A one-dimensional cluster ABC with contact forces

The real line holds one particle A of mass 1, one particle B of mass 2 and one particle C of mass 1. H = Σpᵢ²/2mᵢ + Σgᵢⱼδ(xᵢ − xⱼ) over three pairs (ħ = 1), where g(AB) = 1, g(AC) = −3 and g(BC) = −4. Is ABC stable, and where is the bottom E of its spectrum?

Decimal bounds, including those on the margin of stability, are rounded outwards (lower ones down, upper ones up). Percentages come from the printed bounds.

A pair of reduced mass μ has the cusp exp(−κ|x|), with κ = −μg: κ(AB) = −1 × 2/3 = −2/3, κ(AC) = 3 × 1/2 = 3/2 and κ(BC) = 4 × 2/3 = 8/3. So AC is bound at −½ × 3/2 × 3 = −9/4 and BC is bound at −½ × 8/3 × 4 = −16/3.

Hall–Post: the internal kinetic energy is the sum of the pairs' relative ones with weights (mᵢ + mⱼ)/4, and each weight divides that pair's energy. Dropping the AB repulsion leaves E ≥ −(9/4)/(1/2) − (16/3)/(3/4) = −209/18 ≥ −11.6112.

Barta: E is at least the least Hψ/ψ of any positive ψ. The product ψ of the three cusps cancels every δ, and decays in each gap at the rate a = Σκ of the pairs spanning it. With vᵢ = −∂ᵢ ln ψ/mᵢ, the three orderings up to reflection have
ordering | a | v | Hψ/ψ = −Σ½mv² | probability
ABC | 5/6, 25/6 | −5/6, −5/3, 25/6 | −25/72 − 25/9 − 625/72 = −425/36 | 2/7
ACB | 5/6, 2 | −5/6, −7/6, 1 | −25/72 − 49/72 − 1 = −73/36 | 25/42
BAC | 2, 25/6 | −1, −13/6, 25/6 | −1 − 169/72 − 625/72 = −433/36 | 5/42
The least value, in BAC, proves E ≥ −433/36 ≥ −12.0278. The probabilities go as 1/Πa, and averaging gives E ≤ −505/84 ≤ −6.0119.

The v need not be a gradient. Squaring ∂ᵢ + mᵢvᵢ proves E ≥ −max Σ½mv² whenever the separation speeds of two neighbours, before and after their exchange, add up to at least −2g: −2 for AB, 6 for AC and 8 for BC. The optimum rounds to this, with v reversed and negated in mirror images.
ordering | v | Σ½mv²
ABC | −0.73, −1.29, 3.31 | 7.4086
ACB | −2.31, −1.5, 1.9 | 7.40305
BAC | −0.58, −2.02, 3.17 | 7.40105
In ABC, for instance, AB has −0.56 − 1.44 = −2 with BAC and BC has 4.6 + 3.4 = 8 with ACB. Hence E ≥ −7.4086.

For an upper bound, let the rate in a gap depend freely on the two groups that it separates: a = 1.4 for A–BC, 2.8 for B–AC and 3.7 for C–AB.
ordering | probability | v | Σ½mv² | contacts Σga
ABC | 0.3544 | −1.4, −1.15, 3.7 | 9.148 | 1.4 − 14.8 = −13.4
ACB | 0.4684 | −1.4, −1.4, 1.4 | 3.920 | −4.2 − 11.2 = −15.4
BAC | 0.1772 | −1.4, −0.9, 3.7 | 9.210 | 2.8 − 11.1 = −8.3
The unrounded entries give E ≤ −6.7226, and sums of 3, 8 and 24 such functions give −6.8266, −6.9040 and −6.9180 (0.69 s).

Against E ≤ −6.9180, relative gaps are 68% for Hall–Post, 74% for Barta and 7.0% for the unrounded v, whose bound is −7.4048 (9 ms). Dropping the AB repulsion lowers that to −8.241. Uncertified, the optimum's multipliers (and the trial state) give probability 0.347 (0.433) to ACB, 0.400 (0.376) to ABC and 0.253 (0.191) to BAC, while ⟨δ⟩ is 0.58 (0.89) for AB, 1.60 (1.40) for AC and 2.65 (2.63) for BC.

Thresholds are −16/3 for A + BC, −9/4 for B + AC and 0 for C + AB. So ABC is stable, by at least 1.5846 and at most 2.0715, against A + BC.